A sum of squares for the Hubbard model on a star with four arms

The operator cᵢσ removes an electron of spin σ, with nᵢσ = c†ᵢσcᵢσ and nᵢ = nᵢ↑ + nᵢ↓. Summing over both spins, over all sites and over the bonds 1–2, 1–3, 1–4, 1–5, H = −Σ t(c†ᵢσcⱼσ + h.c.) + Σ U nᵢ↑nᵢ↓. There are N particles. Enclose the lowest eigenvalue E₀ for
  t = 1 on 1–2 and 2 elsewhere; U = 4; N = 6

Bounds are rounded outwards (lower ones down, upper ones up). Unless stated otherwise, percentages come from the rounded numbers as printed.

The aim is to write the energy as a constant plus squares A†A, whose means cannot be negative. H is unchanged by complex conjugation, ↑ ↔ ↓ and the site permutations (3 4 5) and (3 4). Average the ground state over the group that these generate, and write ≃ between operators that then have equal means. Then H ≃ −4c†₁↑c₂↑ − 24c†₁↑c₃↑ + 4n₁↑n₁↓ + 4n₂↑n₂↓ + 12n₃↑n₃↓. Take
  A₁ = 7c₁↑ − 4c₂↑ − 8c₃↑ − 7c₄↑ − 6c₅↑ + 4n₁↓c₁↑ − 2n₄↓c₄↑ − n₅↓c₅↑
    A₁†A₁ = 49n₁↑ + 16n₂↑ + 64n₃↑ + 49n₄↑ + 36n₅↑ + 72n₁↑n₁↓ + 32n₄↑n₄↓ + 13n₅↑n₅↓ − (28c†₁↑c₂↑ + 56c†₁↑c₃↑ + 49c†₁↑c₄↑ + 42c†₁↑c₅↑ − 32c†₂↑c₃↑ − 28c†₂↑c₄↑ − 24c†₂↑c₅↑ − 56c†₃↑c₄↑ − 48c†₃↑c₅↑ − 42c†₄↑c₅↑ + 16n₁↓c†₁↑c₂↑ + 32n₁↓c†₁↑c₃↑ + 28n₁↓c†₁↑c₄↑ + 24n₁↓c†₁↑c₅↑ + 14n₄↓c†₁↑c₄↑ − 8n₄↓c†₂↑c₄↑ − 16n₄↓c†₃↑c₄↑ − 12n₄↓c†₄↑c₅↑ + 7n₅↓c†₁↑c₅↑ − 4n₅↓c†₂↑c₅↑ − 8n₅↓c†₃↑c₅↑ − 7n₅↓c†₄↑c₅↑ + 8n₁↓n₄↓c†₁↑c₄↑ + 4n₁↓n₅↓c†₁↑c₅↑ − 2n₄↓n₅↓c†₄↑c₅↑ + h.c.) ≃ 49n₁↑ + 16n₂↑ + 149n₃↑ − 56c†₁↑c₂↑ − 294c†₁↑c₃↑ + 168c†₂↑c₃↑ + 292c†₃↑c₄↑ + 72n₁↑n₁↓ + 45n₃↑n₃↓ − 32n₁↑c†₁↓c₂↓ − 168n₁↑c†₁↓c₃↓ − 42n₃↑c†₁↓c₃↓ + 24n₃↑c†₂↓c₃↓ + 86n₃↑c†₃↓c₄↓ − 24n₁↑n₃↑c†₁↓c₃↓ + 4n₃↑n₄↑c†₃↓c₄↓
  A₂ = c†₂↑ − n₂↓c†₂↑
    A₂†A₂ = 1 − n₂↑ − n₂↓ + n₂↑n₂↓ ≃ 1 − 2n₂↑ + n₂↑n₂↓
  A₃ = 17c†₁↑ + 4c†₂↑ + 7c†₃↑ + 8c†₄↑ + 6c†₅↑ − 4n₁↓c†₁↑ + n₄↓c†₄↑ + 2n₅↓c†₅↑
    A₃†A₃ = 454 − 289n₁↑ − 120n₁↓ − 16n₂↑ − 49n₃↑ − 64n₄↑ + 17n₄↓ − 36n₅↑ + 28n₅↓ + 120n₁↑n₁↓ − 17n₄↑n₄↓ − 28n₅↑n₅↓ − (68c†₁↑c₂↑ + 119c†₁↑c₃↑ + 136c†₁↑c₄↑ + 102c†₁↑c₅↑ + 28c†₂↑c₃↑ + 32c†₂↑c₄↑ + 24c†₂↑c₅↑ + 56c†₃↑c₄↑ + 42c†₃↑c₅↑ + 48c†₄↑c₅↑ − 16n₁↓c†₁↑c₂↑ − 28n₁↓c†₁↑c₃↑ − 32n₁↓c†₁↑c₄↑ − 24n₁↓c†₁↑c₅↑ + 17n₄↓c†₁↑c₄↑ + 4n₄↓c†₂↑c₄↑ + 7n₄↓c†₃↑c₄↑ + 6n₄↓c†₄↑c₅↑ + 34n₅↓c†₁↑c₅↑ + 8n₅↓c†₂↑c₅↑ + 14n₅↓c†₃↑c₅↑ + 16n₅↓c†₄↑c₅↑ − 4n₁↓n₄↓c†₁↑c₄↑ − 8n₁↓n₅↓c†₁↑c₅↑ + 2n₄↓n₅↓c†₄↑c₅↑ + h.c.) ≃ 454 − 409n₁↑ − 16n₂↑ − 104n₃↑ − 136c†₁↑c₂↑ − 714c†₁↑c₃↑ − 168c†₂↑c₃↑ − 292c†₃↑c₄↑ + 120n₁↑n₁↓ − 45n₃↑n₃↓ + 32n₁↑c†₁↓c₂↓ + 168n₁↑c†₁↓c₃↓ − 102n₃↑c†₁↓c₃↓ − 24n₃↑c†₂↓c₃↓ − 86n₃↑c†₃↓c₄↓ + 24n₁↑n₃↑c†₁↓c₃↓ − 4n₃↑n₄↑c†₃↓c₄↓
  A₄ = c†₁↑c†₄↓ + 8c†₄↑c†₄↓ (a Q condition, as squares of pairs c†c† are called)
    A₄†A₄ = 65 − n₁↑ − 64n₄↑ − 65n₄↓ + n₁↑n₄↓ + 64n₄↑n₄↓ − (8c†₁↑c₄↑ − 8n₄↓c†₁↑c₄↑ + h.c.) ≃ 65 − n₁↑ − 129n₃↑ − 16c†₁↑c₃↑ + n₁↑n₃↓ + 64n₃↑n₃↓ + 16n₃↑c†₁↓c₃↓
  (Σn − 6) ≃ −6 + 2n₁↑ + 2n₂↑ + 6n₃↑, whose mean is 0
Let W = A₁†A₁ + 186A₂†A₂ + A₃†A₃ + 9A₄†A₄ + 186(Σn − 6), and compare it with the energy term by term:
operator | coefficient in W | in 48H
c†₁↑c₂↑ | −56 − 136 = −192 | −192
c†₁↑c₃↑ | −294 − 714 + 9·(−16) = −1152 | −1152
n₁↑n₁↓ | 72 + 120 = 192 | 192
n₂↑n₂↓ | 186 | 192
n₃↑n₃↓ | 45 − 45 + 9·64 = 576 | 576
n₁↑ | 49 − 409 + 9·(−1) + 186·2 = 3 | 0
n₃↑c†₁↓c₃↓ | −42 − 102 + 9·16 = 0 | 0
n₂↑ | 16 + 186·(−2) − 16 + 186·2 = 0 | 0
c†₂↑c₃↑ | 168 − 168 = 0 | 0
n₁↑c†₁↓c₂↓ | −32 + 32 = 0 | 0
n₃↑c†₂↓c₃↓ | 24 − 24 = 0 | 0
n₃↑ | 149 − 104 + 9·(−129) + 186·6 = 0 | 0
c†₃↑c₄↑ | 292 − 292 = 0 | 0
n₁↑c†₁↓c₃↓ | −168 + 168 = 0 | 0
n₃↑c†₃↓c₄↓ | 86 − 86 = 0 | 0
n₁↑n₃↑c†₁↓c₃↓ | −24 + 24 = 0 | 0
n₃↑n₄↑c†₃↓c₄↓ | 4 − 4 = 0 | 0
n₁↑n₃↓ | 9 | 0
1 | 186 + 454 + 9·65 + 186·(−6) = 109 | 0
So 48H ≃ W − 109 − 3n₁↑ − 9n₁↑n₃↓ + 6n₂↑n₂↓. As ⟨W⟩ ≥ 0 and products of n's have means in [0, 1] and the other terms in [−½, ½], E₀ ≥ (−109 − 3 − 9)/48 = −121/48 ≥ −2.5209.

For an upper bound, take the product (unnormalized; a ket lists its sites' occupations 0, ↑, ↓ or 2, and its own creation operators stand in the order of those sites, ↑ before ↓):
  2|22↑0⟩ − 3|220↑⟩ + 4|2↑↓↑⟩ − 6|2↓↑↑⟩ − 3|↑2↑↓⟩ − 4|↑2↓↑⟩ − 5|↑↓2↑⟩ + 4|↑↓↑2⟩ + 7|↓2↑↑⟩ + 5|↓↑2↑⟩ − 5|022↑⟩ + 3|02↑2⟩ on sites 1, 3, 4 and 5, with ⟨c†₁↑c₃↑⟩ = 79/239, ⟨c†₁↓c₃↓⟩ = 41/239, ⟨c†₁↑c₄↑⟩ = 61/239, ⟨c†₁↓c₄↓⟩ = 77/239, ⟨c†₁↑c₅↑⟩ = 23/239, ⟨c†₁↓c₅↓⟩ = 51/239, ⟨n₁↑n₁↓⟩ = 65/239, ⟨n₃↑n₃↓⟩ = 121/239, ⟨n₄↑n₄↓⟩ = 75/239, ⟨n₅↑n₅↓⟩ = 25/239
  |↑⟩ on site 2
The blocks are created one after another. Between two of them, hopping has mean 0, and densities are independent. This gives −4·(79/239) − 4·(41/239) − 4·(61/239) − 4·(77/239) − 4·(23/239) − 4·(51/239) = −1328/239 from the hopping and 4·(65/239) + 4·(121/239) + 4·(75/239) + 4·(25/239) = 1144/239 from the interaction. So ⟨H⟩ = −184/239 ≤ −0.7698.

Hence −2.5209 ≤ E₀ ≤ −0.7698, a gap of 32% of the energy that the trial state gains by hopping (5.556). Numerically (uncertified) E₀ ≈ −1.7069, so the upper bound has 54% of the slack. Of the unrounded lower bound's slack in the ground state, in shares rounded to add up, the squares in turn hold 43%, 4%, 6%, 28%, and the leftover terms 19%.